Closing an energy window from both sides: 9 electrons in 9 orbitals of the radical C=C(Cl)[CH]C with its C5–H11 bond stretched to 1.80 Å

The radical C₄H₆Cl (SMILES C=C(Cl)[CH]C, with its heavy atoms numbered from the left), with its C5–H11 bond stretched from 1.09 to 1.80 Å. Bond lengths in Å: C1–C2 1.37; C2–Cl 1.75; C2–C4 1.38; C5–H10 1.09. We keep 9 electrons in 9 localized ROHF/6-31G orbitals of the doublet, and freeze the other 38. Filled in the mean field: 1 = σ(C2–Cl), 2 = σ(C5–H11), 3 = σ(C5–H10), 4 = π(C1–C2–C4). Half filled: 5 = p(C1) − p(C4). Empty: 6 = π*(C1–C2–C4), 7 = σ*(C2–Cl), 8 = σ*(C5–H11), 9 = σ*(C5–H10).

H = Σ h_pq E_pq + ½ Σ (pq|rs)(E_pq E_rs − δ_qr E_ps), where E_pq = a_p†a_q + b_p†b_q, and a and b annihilate up and down electrons. Our bounds are for this finite model, defined by these rounded integrals, with h_pq = h_qp, (pq|rs) = (qp|rs) = (rs|pq) and all others zero. Repulsion integrals under 15 were replaced by their mean field. All energies are in millihartree.
h11 = −3059, h22 = −2438, h33 = −3059, h44 = −2545, h55 = −2192, h66 = −2193, h77 = −2308, h88 = −2237, h99 = −2147, h12 = 5, h13 = −11, h14 = 1, h17 = −221, h23 = −70, h24 = −31, h25 = 105, h26 = −15, h28 = −309, h29 = −49, h34 = −3, h35 = 1, h38 = −44, h39 = −153, h45 = 188, h46 = 267, h56 = 160, h58 = −46, h59 = 2, h68 = −35, h69 = −3, h78 = −3, h79 = 9, h89 = −30
(11|11) = 613, (11|22) = 156, (11|33) = 204, (11|44) = 343, (11|55) = 239, (11|66) = 359, (11|77) = 546, (11|88) = 164, (11|99) = 202, (22|22) = 472, (22|33) = 345, (22|44) = 166, (22|55) = 221, (22|66) = 173, (22|77) = 156, (22|88) = 472, (22|99) = 338, (33|33) = 694, (33|44) = 185, (33|55) = 214, (33|66) = 192, (33|77) = 197, (33|88) = 392, (33|99) = 640, (44|44) = 416, (44|55) = 326, (44|66) = 422, (44|77) = 370, (44|88) = 176, (44|99) = 182, (55|55) = 358, (55|66) = 339, (55|77) = 252, (55|88) = 234, (55|99) = 212, (66|66) = 448, (66|77) = 393, (66|88) = 185, (66|99) = 189, (77|77) = 552, (77|88) = 165, (77|99) = 196, (88|88) = 511, (88|99) = 385, (99|99) = 642
(16|16) = 15, (17|17) = 137, (23|23) = 16, (25|25) = 26, (28|28) = 146, (38|38) = 24, (39|39) = 159, (45|45) = 82, (46|46) = 102, (56|56) = 88, (58|58) = 29, (67|67) = 20, (89|89) = 20
(11|25) = −22, (11|28) = 20, (11|46) = −99, (11|58) = 23, (22|23) = 20, (22|25) = 44, (22|38) = 22, (22|39) = 65, (22|45) = −46, (22|56) = −50, (22|58) = −50, (33|28) = 121, (33|29) = 24, (33|45) = −44, (33|56) = −44, (44|17) = 89, (44|25) = −34, (44|28) = 17, (44|45) = 19, (44|46) = −57, (44|56) = 23, (44|58) = 40, (55|17) = 44, (55|25) = −35, (55|26) = 15, (55|39) = 24, (55|45) = −26, (55|46) = 27, (55|56) = −28, (55|58) = 40, (55|68) = −16, (66|17) = 98, (66|25) = −37, (66|28) = 18, (66|45) = 15, (66|46) = −57, (66|56) = 20, (66|58) = 43, (77|17) = 62, (77|25) = −24, (77|28) = 19, (77|46) = −113, (77|58) = 26, (88|23) = 16, (88|25) = 36, (88|28) = 28, (88|38) = 18, (88|39) = 88, (88|45) = −50, (88|56) = −54, (88|58) = −48, (99|28) = 119, (99|29) = 20, (99|39) = −20, (99|45) = −43, (99|56) = −43
(14|67) = −15, (16|67) = 16, (17|46) = −45, (23|38) = 19, (25|28) = −35, (25|58) = −25, (28|39) = 44, (28|58) = 28, (28|68) = −15, (29|89) = 15, (38|89) = 19, (45|46) = 19, (45|48) = 15, (45|56) = 81, (45|68) = 17, (47|67) = −16, (56|68) = 18

We want a narrow window on the energy E of the lowest doublet. Is the lower bound or the trial state more at fault? The variational 2-RDM (two-electron reduced density matrix) lower bound, or bootstrap, is a semidefinite program. Its unknowns are the one- and two-body moments (expectation values), and it minimizes ⟨H⟩ under conditions that the true state meets. The moments that it finds, the minimizer, need not be those of any state. They can be taken real, and averaged over spin rotations. For an open shell, averaging over rotations makes the program smaller but the bound weaker. We start with the sum rules ⟨N⟩ = 9, ⟨E_pq N⟩ = 9⟨E_pq⟩ and ⟨S²⟩ = ¾, and with ⟨O†O⟩ ≥ 0 for every O that removes two electrons (the P condition), adds two (Q) or moves one (G). At each step we try further conditions, going on to larger ones, up to a limit, if none gains much. We shortlist them by their results, and from that list keep the cheapest that gains at least three quarters as much as the best. We then try some larger trial states, and take the smallest that would gain more than that condition did. As if full CI were out of reach, we allow at most 7497 coefficients.

For orbital 1, say, α1 = a1†a1, β1 = b1†b1, α1′ = 1 − α1, n1 = E11, m1 = 2 − n1, q1 = n1 − 1, S1 is its spin, and z1 and s1 project on zero and single occupation. A configuration lists the number of electrons in each orbital. The upper bound comes from a cheap configuration-interaction (CI) trial state, here CI in the configurations 222210000, 202210020, 222111000, 220210002, 222012000, 022210200, 122111100 and 211210011, at −14833.937. Its main configurations, with their weights rounded down, are 222210000 90.5%, 222111000 3.4%, 202210020 2.8%, 222012000 1.4%, 220210002 0.64%, 022210200 0.60%. We start from the minimizer's likeliest configuration, and add others, now and later, in order of their gains in perturbation theory. Numbers are computed in floating point unless they are called proved. Proved bounds are rounded outwards. Unproved energies and gains can be off by 1 in their last digit, as we round them so that they add up. Working uses the printed numbers, an expectation value given without working uses the unrounded moments, and a 0 may be a small number rounded.

Step 1. P, Q and G give −14866.575, which leaves a gap of 32.638. We show a few of the moments, rounded, in units of 10⁻⁴. We mostly pick ones that differ a lot from the trial state's, or that a test below depends on.
moment | meaning | trial state | minimizer
m2 | holes in σ(C5–H11) | 591 | 1224
n8 | electrons in σ*(C5–H11) | 591 | 1204
z4 | π(C1–C2–C4) empty | 143 | 388
m4n6 | holes in π(C1–C2–C4) times electrons in π*(C1–C2–C4) | 942 | 1612
m4q5 | holes in π(C1–C2–C4) times excess electrons in orbital 5 | 0 | 188
S4·S5 | spin correlation of π(C1–C2–C4) and orbital 5 | −179 | −312
E82² | a pair from σ(C5–H11) to σ*(C5–H11) | −3229 | −4113
Against the trial state, the minimizer changes the terms of H that move no electrons by +53.46. Among the others, it saves most on moving a pair from σ(C5–H11) to σ*(C5–H11) (−12.91), then an electron from σ(C5–H11) to σ*(C5–H11) (−11.92), then an electron from π(C1–C2–C4) to π*(C1–C2–C4) (−9.98).

Erdahl's T1 condition is ⟨O†O + OO†⟩ ≥ 0 for any sum O of products of three annihilators. The three-body terms cancel. T2 is like T1, but for products of a creator followed by two annihilators. The negative eigenvalues of the whole T1 matrix, over spin orbitals, add up to −5569 in those units, with most weight on products of the orbitals 456 (15%), 258 (10%), 268 (6%) and 468 (5%). Those of T2 add up to −23017, led by 4†45 (5%), 6†56 (4%), 5†46 (4%) and 4†46 (4%).

To find the numbered tests, we scan thousands of simple inequalities at the minimizer, and pick a few that it breaks, favouring short ones with a large estimated gain.

(1) X = α5 + α6 − α4′ takes integer values, so X(X − 1) ≥ 0.
⟨½X(X − 1)⟩ = ⟨α4′ − α4′α5 − α4′α6 + α5α6⟩ = 488 − 395 − 391 + 155 = −143, which is impossible. The trial state gives 0.2.

(2) W = S4·S5 − S2·S4 vanishes unless π(C1–C2–C4) has an unpaired electron. If only orbital 5 has one too, W ≥ −¾, and if only 2 has, W ≥ −¼. If both have, W is 0 in the quartet and ±½√3 in the doublets. So, rounding down, W ≥ −⅞ s4.
⟨⅞ s4 + S4·S5 − S2·S4⟩ = ⅞(199) + (−312) − 62 ≈ −200, which is impossible. The trial state gives 144. Mixing in 200/344 ≈ 58% of the trial state would repair it, so alone it can close at most that much of the gap.

T2′ extends T2 by letting each of its two squares add its own single annihilators, on any of the same orbitals, to O. Braces limit O to some orbitals. Three sets in braces give the orbitals for each of O's three factors. We can ask that a few orbitals have a positive reduced density matrix, with only the electron numbers and spins that the other orbitals can complete. Its higher moments are new unknowns, shared with any other condition on those orbitals.
A condition's cost is its number of Lagrange multipliers: one for an equation or inequality, and r(r + 1)/2 for each spin block with r rows, which makes 10044 for P, Q and G. Its least eigenvalue is that of its matrix at the current minimizer, in the moments' units, with a row for each distinct product of operators. Its gain is the rise in the bound when we add it and solve again. A density matrix has a row for each allowed state. Higher moments are chosen to make the least eigenvalue as large as possible, even where kept conditions share them.
To search for good orbitals for a type of condition, we estimate the gains of many choices, solve with up to three of the most promising, and list the best. Other candidates may just take the orbitals of a numbered test. In all we solve with 11 conditions, and list 8.
condition | cost | least eigenvalue | gain
(2) alone | 1 | – | 0.400
(1) alone | 1 | – | 2.127
(1) for every choice of orbitals | 84 | – | 2.356
(2) for every choice of orbitals | 504 | – | 0.845
T2′ on {4,5,6} | 606 | −230 | 3.457
T1 on {2,4,8}{4,5,8}{2,5,6,8} | 650 | −204 | 5.585
density matrix of {4,5,6,8} | 945 | −4.6 | 6.778
T2 on {2,4,5,6,8}†{5,6}{2,4,5} | 1865 | −250 | 4.241
We keep T1 on {2,4,8}{4,5,8}{2,5,6,8}, and the gap falls to 27.053.

We can also lower the upper bound. The trial state has 17 coefficients, one for each spin-adapted configuration, and we try some with more.
trial state | coefficients | fall in energy
multireference CISD (up to two electrons moved from 222210000 or 222111000) | 1025 | 14.044
CISDT (up to three electrons moved from 222210000) | 2141 | 15.063
CI with at most three singly occupied orbitals | 3990 | 12.978
CISDTQ (up to four electrons moved from 222210000) | 5151 | 19.129
We move to multireference CISD (up to two electrons moved from 222210000 or 222111000), at −14847.981, and the gap falls to 13.009.

Step 2.
moment | meaning | trial state | minimizer
n8 | electrons in σ*(C5–H11) | 910 | 1159
z1 | σ(C2–Cl) empty | 62 | 89
z4 | π(C1–C2–C4) empty | 156 | 319
S1·S5 | spin correlation of σ(C2–Cl) and orbital 5 | −1 | 29
E64² | a pair from π(C1–C2–C4) to π*(C1–C2–C4) | −2260 | −3089

The negative eigenvalues of T1 add up to −2881, led by 389 (6%), 456 (5%), 359 (5%) and 258 (4%). Those of T2 add up to −12004, led by 4†45 (3%), 2†39 (3%), 5†46 (2%) and 6†56 (2%).

(3) The spin of orbital 5 can couple to σ(C2–Cl) only while that holds one electron, and S1·S5 is −¾ in a singlet and ¼ in a triplet. So S1·S5 ≤ ¼ s1.
⟨¼ s1 − S1·S5⟩ = ¼(28) − 29 = −22, which is impossible. The trial state gives 6.6.

(4) This tests the amplitude for moving two electrons from σ(C2–Cl) and π*(C1–C2–C4) to π(C1–C2–C4) and σ*(C2–Cl) with the T2 operators u = b1†a1a7, v = b4†a1a6 and w = b6†a1a6, writing (u,v) for ⟨u†v + vu†⟩.
(u,u) = ⟨α1β1′α7 + α1′β1α7′⟩ = ⟨α1′ − α1′β1′ − α1′α7 + β1′α7⟩ = 103 − 89 − 103 + 86 = −3, which is already impossible
(v,v) = ⟨α1β4′α6 + α1′β4α6′⟩ = ⟨α1′ − α1′β4′ − α1′α6 + β4′α6⟩ = 103 − 50 − 28 + 409 = 434
(w,w) = ⟨α1α6β6′ + α1′α6′β6⟩ = ⟨α6 − α1′α6 + α1′β6 − α6β6⟩ = 492 − 28 + 31 − 288 = 207
(u,v) = ⟨−a7†b4†b1a6⟩ = −53
(u,w) = ⟨−a7†b6†b1a6⟩ = 31
(v,w) = ⟨b6†b4α1′ − b6†b4α6⟩ = 4 − (−6) = 10
For O = 10u + v − w, (O,O) = 100(−3) + 434 + 207 + 20(−53) − 20(31) − 2(10) = −1359, which is impossible. The trial state gives 397.

Doublet or quartet limits O to that spin.
We solve with 12 conditions, and list 8.
condition | cost | least eigenvalue | gain
density matrix of {1,5} | 15 | −11 | 0.023
T2 on {1,4,6}†{1}{6,7} | 99 | −15 | 0.457
T1 on {4,5,6,8} | 220 | −71 | 1.819
quartet T2 on {2,3,5,8}†{2,3,8}{3,5,8,9} | 666 | −33 | 0.372
density matrix of {4,5,6,8} | 945 | −2.2 | 3.010
density matrix of {1,4,6,7} | 945 | −0.91 | 1.223
T1 on {5,6,7}{1,4,5,6}{1,4,5,7,8} | 1901 | −73 | 2.560
T2 on {4,5,6,8}†{4,5,6}{4,5,6,8} | 2130 | −108 | 1.921
We keep the density matrix of {4,5,6,8}, and the gap falls to 9.999.

trial state | coefficients | fall in energy
the same CI with 202012020, 200210022 and 002210220 added | 1028 | 2.341
multireference CISD (up to two electrons moved from 222210000, 222111000 or 202210020) | 1343 | 2.967
CISDT (up to three electrons moved from 222210000) | 2141 | 1.019
CISDTQ (up to four electrons moved from 222210000) | 5151 | 5.085
We move to CISDTQ (up to four electrons moved from 222210000), at −14853.066, and the gap falls to 4.914.

Step 3.
moment | meaning | trial state | minimizer
m1m4 | holes in σ(C2–Cl) times holes in π(C1–C2–C4) | 40 | 195
m3m4 | holes in σ(C5–H10) times holes in π(C1–C2–C4) | 15 | 176
m3n8 | holes in σ(C5–H10) times electrons in σ*(C5–H11) | 44 | 233
n7n8 | electrons in σ*(C2–Cl) times electrons in σ*(C5–H11) | 17 | 90
E64 | an electron from π(C1–C2–C4) to π*(C1–C2–C4) | 123 | 129
Against the trial state, the minimizer changes the terms of H that move no electrons by +11.19. Among the others, it saves most on moving an electron from π(C1–C2–C4) to π*(C1–C2–C4) (−1.60), then an electron from σ(C5–H11) to σ*(C5–H11) (−1.37), then a pair from σ(C5–H10) to σ*(C5–H11) (−1.15).

The negative eigenvalues of T1 add up to −2782, led by 389 (7%), 359 (5%), 239 (4%) and 258 (4%). Those of T2 add up to −11228, led by 2†39 (3%), 5†28 (2%), 8†39 (2%) and 3†38 (2%).

(5) This tests the amplitude for moving an electron from π(C1–C2–C4) to π*(C1–C2–C4) with the T2 operators u = a4†a1a7 and v = b6†b1a7.
(u,u) = ⟨α1α4′α7 + α1′α4α7′⟩ = ⟨α1′ − α1′α4′ − α1′α7 + α4′α7⟩ = 98 − 45 − 98 + 48 = 3
(v,v) = ⟨β1β6′α7 + β1′β6α7′⟩ = ⟨α7 + β1′β6 − β1′α7 − β6α7⟩ = 99 + 27 − 85 − 35 = 6
(u,v) = ⟨a1†b6†b1a4⟩ = −15
For O = u + v, (O,O) = 3 + 6 + 2(−15) = −21, which is impossible. The trial state gives 12.2. So alone it can close at most 21/33.2 ≈ 63% of the gap.

(6) X = α1′ + α8 − α7 takes integer values, so X(X − 1) ≥ 0.
⟨½X(X − 1)⟩ = ⟨α7 − α1′α7 + α1′α8 − α7α8⟩ = 99 − 98 + 15 − 25 = −9, which is impossible. The trial state gives 0.4.

We solve with 19 conditions, and list 9. From a long list like this one we also drop some at random, but never the best of all.
condition | cost | least eigenvalue | gain
(5) alone | 1 | – | 0.044
density matrix of {1,7,8} | 105 | −0.92 | 0.028
(6) for every choice of orbitals | 252 | – | 0.035
density matrix of {1,4,6,7} | 945 | −1.0 | 0.975
T1 on {5,6,7}{1,4,5,6}{1,4,5,7,8} | 1901 | −35 | 0.730
T2′ on {2,3,8,9} | 2928 | −57 | 1.104
T1 on {2,3,4,5,8}{3,4,5,8,9}{2,3,4,5,6,9} | 6090 | −68 | 1.670
T1 on {1,2,4,5,6,7,8} | 6958 | −40 | 1.255
T2 on {2,3,5,8,9}†{2,3,5,8}{2,3,5,8,9} | 8535 | −74 | 1.153
We keep T1 on {2,3,4,5,8}{3,4,5,8,9}{2,3,4,5,6,9}, and the gap falls to 3.244.

trial state | coefficients | fall in energy
the same CI with 200111022, 002111220 and 002012220 added | 5156 | 0.107
the same CI with 200111022, 002111220, 002012220, 200012022, 020111202, 000210222, 012012210 and 210012012 added | 5164 | 0.160
The condition gained more, so the trial state stays.

Step 4.
moment | meaning | trial state | minimizer
z1 | σ(C2–Cl) empty | 73 | 87
m1m4 | holes in σ(C2–Cl) times holes in π(C1–C2–C4) | 40 | 218
m4n7 | holes in π(C1–C2–C4) times electrons in σ*(C2–Cl) | 40 | 211
E64 | an electron from π(C1–C2–C4) to π*(C1–C2–C4) | 123 | 130
E41E76 | electrons from σ(C2–Cl) to π(C1–C2–C4) and from π*(C1–C2–C4) to σ*(C2–Cl) | 138 | 276

The negative eigenvalues of T1 add up to −1085, led by 167 (10%), 157 (8%), 147 (7%) and 467 (5%). Those of T2 add up to −4587, led by 4†17 (4%), 6†17 (3%), 7†17 (3%) and 1†16 (3%).

(7) This tests the amplitude for moving two electrons from σ(C2–Cl) and π*(C1–C2–C4) to π(C1–C2–C4) and σ*(C2–Cl) with the T2 operators u = b1†a1a7 and v = b4†a1a6.
(u,u) = ⟨α1β1′α7 + α1′β1α7′⟩ = ⟨α1′ − α1′β1′ − α1′α7 + β1′α7⟩ = 98 − 87 − 98 + 86 = −1, which is already impossible
(v,v) = ⟨α1β4′α6 + α1′β4α6′⟩ = ⟨α1′ − α1′β4′ − α1′α6 + β4′α6⟩ = 98 − 59 − 28 + 367 = 378
(u,v) = ⟨−a7†b4†b1a6⟩ = −52
For O = 9u + v, (O,O) = 81(−1) + 378 + 18(−52) = −639, which is impossible. The trial state gives 249.

We solve with 10 conditions, and list 7.
condition | cost | least eigenvalue | gain
T2 on {1,4}†{1}{6,7} | 46 | −12 | 0.144
T1 on {2,6,7}{1,5,6,7}{1,4,5,6,7} | 1675 | −33 | 0.707
T2 on {1,4,6,7} | 2380 | −50 | 0.778
quartet T2 on {1,4,6,7}†{2,5,6,7}{1,4,5,6,7,8} | 2628 | −16 | 0.532
T2′ on {1,4,6,7} | 2928 | −64 | 0.883
T1 on {1,2,4,5,6,7,8} | 6958 | −41 | 1.088
T1 on {1,2,4,5,6,7,9} | 6958 | −37 | 0.834
We keep T2′ on {1,4,6,7}, and the gap falls to 2.361.

trial state | coefficients | fall in energy
the same CI with 200111022, 002111220 and 002012220 added | 5156 | 0.107
the same CI with 200111022, 002111220, 002012220, 200012022, 020111202, 000210222, 012012210 and 210012012 added | 5164 | 0.160
The condition gained more, so the trial state stays.

We stop here, at our limit of four steps.

These four additions cost 10613. Leaving out each addition in turn would lose 0.000, 2.568, 1.662 and 0.883. So T1 on {2,4,8}{4,5,8}{2,5,6,8} could now be dropped. For comparison, with the last trial state, P, Q and G would leave 2.654 with all of T1 at a cost of 32490, or 0.668 with all of T2′ at a cost of 332028.

For the member of the multiplet with Sz = S, which S₊ annihilates, instead of the average over rotations, P, Q and G alone would cost 29151 and leave an energy gap of 6.091.

For the conditions that we kept, the Lagrange multipliers write H as a constant plus terms with nonnegative expectation values (a sum-of-squares certificate, too long to print). Rounding them and the trial state, checking in exact arithmetic and rounding the result outwards proves −14855.428 ≤ E ≤ −14853.066.
Evaluating the certificate in the trial state shows where the remaining gap is, rounded so as to add up: 0.067 in P, 0.066 in Q, 1.108 in G, 0.304 in the density matrix of {4,5,6,8}, 0.708 in T1 on {2,3,4,5,8}{3,4,5,8,9}{2,3,4,5,6,9} and 0.108 in T2′ on {1,4,6,7}. The other condition has under 0.001. Full CI, which is affordable here, gives −14853.293, so 0.227 of the gap is the trial state's own error.